Three-index conditions on a few orbitals: H₂PCH⁺ with its H1–C–P–H2 dihedral at 140°, (5e, 5o)

The model geometry is planar Cs, with these bond lengths in Å: C–P 1.61; C–H1 1.08; P–H2 1.40; P–H3 1.41. Angles: H2–P–C 119°, H3–P–C 122°, H1–C–P 159°. Dihedral: H2–P–C–H1 180°. From there the two halves turn rigidly about C–P, until the dihedral H1–C–P–H2 is 140°. H is the Coulomb Hamiltonian of 5 electrons in the 5 natural orbitals of a doublet CASSCF/def2-SVP solution, with 9 inner orbitals kept full. This finite model is defined by its integrals in double precision, and its lower bounds say nothing about the continuum.

Orbitals (main atomic weights):
1: σ(C–P); P 3p 32%, C 2p 32%, C 2s 22%
2: π(C–P); P 3p 55%, C 2p 43%
3: C 2p
4: π*(C–P); C 2p 55%, P 3p 43%
5: σ*(C–P); P 3p 25%, C 2s 25%, P 3s 24%

The determinant Φ with occupations |22100⟩ and unpaired spins up lies at −379.8078 hartree. E is H's lowest doublet eigenvalue, in millihartree (mEh) from there, and −E will be called the correlation energy. On which orbitals must T1 and T2′ be imposed to mend the DQG lower bound?

Energy bounds are rounded outwards (lower ones down, upper ones up). The gaps and percentages that follow come from the printed numbers.

⟨H⟩ is linear in the one- and two-electron density matrices (the moments), so its minimum under conditions that every state obeys is a lower bound, here certified in interval arithmetic. The minimizing moments are called the optimum. With annihilators a, occupations n = a†a and their total N, ⟨B†B⟩ ≥ 0 for any linear combination B of monomials aa (D), a†a† (Q) or a†a (G). For aaa (T1) or a†aa (T2), the three-electron terms cancel in ⟨B†B + BB†⟩ ≥ 0. T2′ is ⟨B†B + CC†⟩ ≥ 0, where C is of type a†aa and B adds single annihilators to it. With S_z = S = 1/2, the sum rules are ⟨X(N↑ − 3)⟩ = ⟨X(N↓ − 2)⟩ = ⟨XS₊⟩ = 0 for X = 1 or a†a.

Full CI (75 doublet functions) gives a state Ψ with the leading weights |22100⟩ 0.925, |20120⟩ 0.041, |21110⟩ 0.015, |11111⟩ 0.011, |02102⟩ 0.0036, |12101⟩ 0.0022 and occupations 1.977, 1.888, 1.000, 0.111, 0.024. Ψ proves E ≤ −58.2723 and is numerically exact, so a lower bound's gap to that is its own slack. DQG gives E ≥ −60.69 in 0.3 s, a gap of 2.4177 mEh, or 4.1% of the correlation energy.

Restricted to k orbitals, T1 and T2′ are matrices with one row for each operator, or C(2k,3) + 2k C(2k,2) + 2k rows. The DQG optimum, with (uncertified) occupations 1.974, 1.880, 1.000, 0.119, 0.026, violates them by over 10⁻⁵ on 5 of the 10 pairs, 10 of the 10 triples and 5 of the 5 quadruples of orbitals. An eigenvalue is the least value of a condition's mean square over B with coefficients of norm 1. Each line below adds the conditions on one of the most violated sets to DQG, or on all sets of a size at once, as separate matrices.
orbitals | rows | lowest eigenvalue | E ≥ | DQG gap closed
{2,4} | 32 | −0.00069 | −60.68 | 0.4%
{1,5} | 32 | −0.00065 | −60.67 | 0.8%
{1,3,5} | 116 | −0.0032 | −60.31 | 16%
{2,4,5} | 116 | −0.0028 | −60.47 | 9.1%
{1,2,4} | 116 | −0.0026 | −60.59 | 4.1%
{1,2,4,5} | 288 | −0.0068 | −59.165 | 63%
{1,2,3,5} | 288 | −0.0037 | −59.826 | 36%
{1,3,4,5} | 288 | −0.0034 | −59.800 | 37%
{2,3,4,5} | 288 | −0.0031 | −60.37 | 13%
all pairs | 320 | – | −60.65 | 1.7%
all triples | 1160 | – | −59.926 | 32%
all quadruples | 1440 | – | −58.844 | 76%

Now grow the best of those quadruples, 1 [σ(C–P)], 2 [π(C–P)], 4 [π*(C–P)] and 5 [σ*(C–P)], by adding each time the orbital that exposes the lowest eigenvalue. The DQG optimum violates T1 on the set. Take B₁ = a₅↓a₂↑a₁↑ and B₂ = a₄↑a₂↓a₂↑ (braces are anticommutators).
rounded mean of | Ψ | DQG
{B₁†, B₁} = n₁↑n₂↑n₅↓ + (1−n₁↑)(1−n₂↑)(1−n₅↓) = 1 − n₁↑ − n₂↑ − n₅↓ + n₁↑n₂↑ + n₁↑n₅↓ + n₂↑n₅↓ | 0.0022 | 0.0010
{B₂†, B₂} = n₂↑n₂↓n₄↑ + (1−n₂↑)(1−n₂↓)(1−n₄↑) | 0.0010 | 0.0002
{B₁†, B₂} = −[n₂↑ + (1−n₂↑)]a†₁↑a†₅↓a₄↑a₂↓ = −a†₁↑a†₅↓a₄↑a₂↓ | −0.0013 | −0.0019
In the last column the cross term's size exceeds the Cauchy–Schwarz limit √(0.0010×0.0002) = 0.0004. For B = B₁ + B₂, ⟨B†B + BB†⟩ = 0.0010 + 0.0002 − 2×0.0019 = −0.0026, against 0.0006 in Ψ.
The DQG optimum violates T2′ on the set. Take B₁ = a†₁↑a₂↓a₁↓ and B₂ = a†₄↑a₅↓a₁↓.
rounded mean of | Ψ | DQG
{B₁†, B₁} = (1−n₁↑)n₁↓n₂↓ + n₁↑(1−n₁↓)(1−n₂↓) = n₁↑ − n₁↑n₁↓ − n₁↑n₂↓ + n₁↓n₂↓ | 0.0026 | 0.0020
{B₂†, B₂} = n₁↓(1−n₄↑)n₅↓ + (1−n₁↓)n₄↑(1−n₅↓) | 0.0012 | −0.0004
{B₁†, B₂} = [n₁↓ + (1−n₁↓)]a†₂↓a†₄↑a₅↓a₁↑ = a†₂↓a†₄↑a₅↓a₁↑ | 0.0013 | 0.0019
The last column's −0.0004 for B₂ is already impossible, and the cross term makes it worse. For B = B₁ − B₂, ⟨B†B + BB†⟩ = 0.0020 − 0.0004 − 2×0.0019 = −0.0022, against 0.0012 in Ψ. With 288 rows on {1,2,4,5} (0.5 s), E ≥ −59.165: 63% of the DQG gap is closed.

Orbital 3 [C 2p] comes last. The previous optimum violates T1 on the enlarged set. Take B₁ = a₅↓a₄↑a₃↑ and B₂ = a₄↑a₃↓a₃↑.
rounded mean of | Ψ | optimum
{B₁†, B₁} = n₃↑n₄↑n₅↓ + (1−n₃↑)(1−n₄↑)(1−n₅↓) = 1 − n₃↑ − n₄↑ − n₅↓ + n₃↑n₄↑ + n₃↑n₅↓ + n₄↑n₅↓ | 0.00723 | 0.00692
{B₂†, B₂} = n₃↑n₃↓n₄↑ + (1−n₃↑)(1−n₃↓)(1−n₄↑) | 0.00030 | 0.00023
{B₁†, B₂} = −[n₃↑n₄↑ − (1−n₃↑)(1−n₄↑)]a†₅↓a₃↓ = (1 − n₃↑ − n₄↑)a†₅↓a₃↓ | −0.00110 | −0.00174
In the last column the cross term's size exceeds the Cauchy–Schwarz limit √(0.00692×0.00023) = 0.00126. For B = B₁ + 3B₂, ⟨B†B + BB†⟩ = 0.00692 + 9×0.00023 − 6×0.00174 = −0.00145, against 0.00333 in Ψ.
The previous optimum violates T2′ on the enlarged set. Take B₁ = n₅↑a₃↓ and B₂ = a†₁↑a₃↓a₃↑.
rounded mean of | Ψ | optimum
{B₁†, B₁} = n₃↓n₅↑ + (1−n₃↓)n₅↑ = n₅↑ | 0.01258 | 0.01323
{B₂†, B₂} = (1−n₁↑)n₃↑n₃↓ + n₁↑(1−n₃↑)(1−n₃↓) | 0.00025 | 0.00029
{B₁†, B₂} = −[n₃↓n₅↑ + (1−n₃↓)n₅↑]a†₁↑a₃↑ = −n₅↑a†₁↑a₃↑ | 0.00112 | 0.00234
In the last column the cross term's size exceeds the Cauchy–Schwarz limit √(0.01323×0.00029) = 0.00196. For B = B₁ − 5B₂, ⟨B†B + BB†⟩ = 0.01323 + 25×0.00029 − 10×0.00234 = −0.00292, against 0.00763 in Ψ. With 580 rows on {1,2,3,4,5} (1.9 s), E ≥ −58.3080: 99% of the DQG gap is closed, and 0.0357 mEh (0.061% of the correlation energy) is left.

Leaving one orbital out loses part of the full gain, from DQG to T1 and T2′ on all orbitals:
orbital | occupation in Ψ | E ≥ | share of the full gain lost
1 [σ(C–P)] | 1.977 | −60.37 | 87%
2 [π(C–P)] | 1.888 | −59.800 | 63%
3 [C 2p] | 1.000 | −59.165 | 36%
4 [π*(C–P)] | 0.111 | −59.826 | 64%
5 [σ*(C–P)] | 0.024 | −60.45 | 90%

So 4 of the 5 orbitals, with 50% of the rows, bring 64% of what all 5 gain.